The saturation field of the Hubbard model with exchange on a chain with four-rings and four sites per cell

Spin-½ electrons move on an infinite one-dimensional lattice with sites A, B, C and D in each cell. Each cell's bonds, with the far end's cell offset in brackets, are of five types:
  α: A–C
  β: A–D
  γ: B–C
  δ: A–A(1)
  ζ: D–D(1)
Coordination numbers are 4 for A, 1 for B, 2 for C, and 3 for D.

  H = Σ_bonds [−t T_ij + J S_i·S_j] + Σ_sites U d_i,

with T_ij = Σ_σ (c†_iσ c_jσ + h.c.), n_i = n_i↑ + n_i↓, d_i = n_i↑ n_i↓ and S_i the spin at i. Here t = 1, J = −0.4 and U = 4. There is n = 1 electron per site. A field adds −ω times the total Sᶻ. What is the least ω = ω_c at which the state with all spins up is a ground state?

Bounds are rounded outwards (lower ones down, upper ones up), and Lanczos's values of Δ up. Percentages come from the printed bounds.

A lower bound on ω_c. The polarized state cannot hop, and is an eigenstate of H with energy −0.125 per site. If one flipped spin changes H by Δ, a dilute gas of them wins for ω < −Δ. Apply 3 S⁻_A − 2 S⁻_D, summed over the cells R with phase exp(ikR) at k = π. Lanczos's recursion from this state has the diagonal elements 86/65, ≈4.6461, ≈4.6336, ≈4.6403, ≈4.6943 and squared couplings 56018/4225, ≈14.506, ≈10.444, ≈8.8092. Numbers marked ≈ are rounded from exact fractions, which the later steps use. Two vectors give Δ ≤ −1.0178, and further ones −1.8200, −2.0734 and −2.1467.
A larger basis has every configuration, up to translation, that H reaches in a few steps from a flip within one site. With 148 of them, the lowest Δ is about −0.890 at k = 0, −0.942 at π/6, −1.146 at π/3, −1.494 at π/2, −1.849 at 2π/3, −2.102 at 5π/6 and −2.192 at π. At k = π the proved bounds are:
steps | configurations | ω_c is at least
1 | 14 | 1.0437
2 | 30 | 1.8424
3 | 54 | 2.0859
4 | 84 | 2.1603
6 | 148 | 2.1923
9 | 244 | 2.1964
12 | 340 | 2.1966
The flip can also fall apart. A hole at k = π changes H by at most −2.8439, and a distant down electron at k = 0 by at most 1.1561, so ω_c ≥ 1.6878, which is no better.

An upper bound. Spread the terms of one cell of H − ωSᶻ − μ Σ n_i over equivalent places in a cluster operator h, or in several (I, II, …). The whole is then a positive sum of symmetric copies of these, so if all spins up is lowest in each, it is an exact ground state. The table has the least ω for which this was proved, with each type of term's total shared equally and with the shares optimized. In equal sharing, each of several clusters counts once for every symmetric copy that it has per cell. Sites are named by position, so B1 is site B of cell 1.
row | sites | bonds | equal weights | optimized | excess over 2.1966 | seconds
(a) | A0 B0 C0; A0 D0 A1; A0 D0 D1 | 1α 1γ; 1β 1δ; 1β 1ζ | 4.615 | 3.125 | 42% | 0.4
(b) | A0 B0 C0; A0 D0 D1; A0 C0 A1 | 1α 1γ; 1β 1ζ; 1α 1δ | 4.539 | 3.285 | 50% | 0.4
(c) | A0 D0 A1 D1; A0 B0 C0 D0 | 2β 1δ 1ζ; 1α 1β 1γ | 4.387 | 2.942 | 34% | 0.2
(d) | A0 C0 D0 A1 D1; A0 B0 C0 D0 A1 | 1α 2β 1δ 1ζ; 1α 1β 1γ 1δ | 4.118 | 2.892 | 32% | 2
(e) | A0 B0 C0 D0 A1; A0 D0 A1 D1 D2 | 1α 1β 1γ 1δ; 2β 1δ 2ζ | 3.673 | 2.815 | 28% | 1
(f) | A0 B0 C0 D0 A1 D1 | 1α 2β 1γ 1δ 1ζ | 2.911 | 2.890 | 32% | 0.7
(g) | A0 B0 C0 D0 A1 C1 D1 | 2α 2β 1γ 1δ 1ζ | 2.868 | 2.868 | 31% | 2
(h) | A0 D0 A1 B1 C1 D1 A2 | 1α 2β 1γ 2δ 1ζ | 3.190 | 2.691 | 23% | 3

Row (h) is best, and equal weights reach only 2.868. Result: 2.1966 ≤ ω_c ≤ 2.691. So no larger complex can lie more than 0.4944 per flip below the best of the trial states. The upper bound comes from row (h), by a separate certificate that is not shown.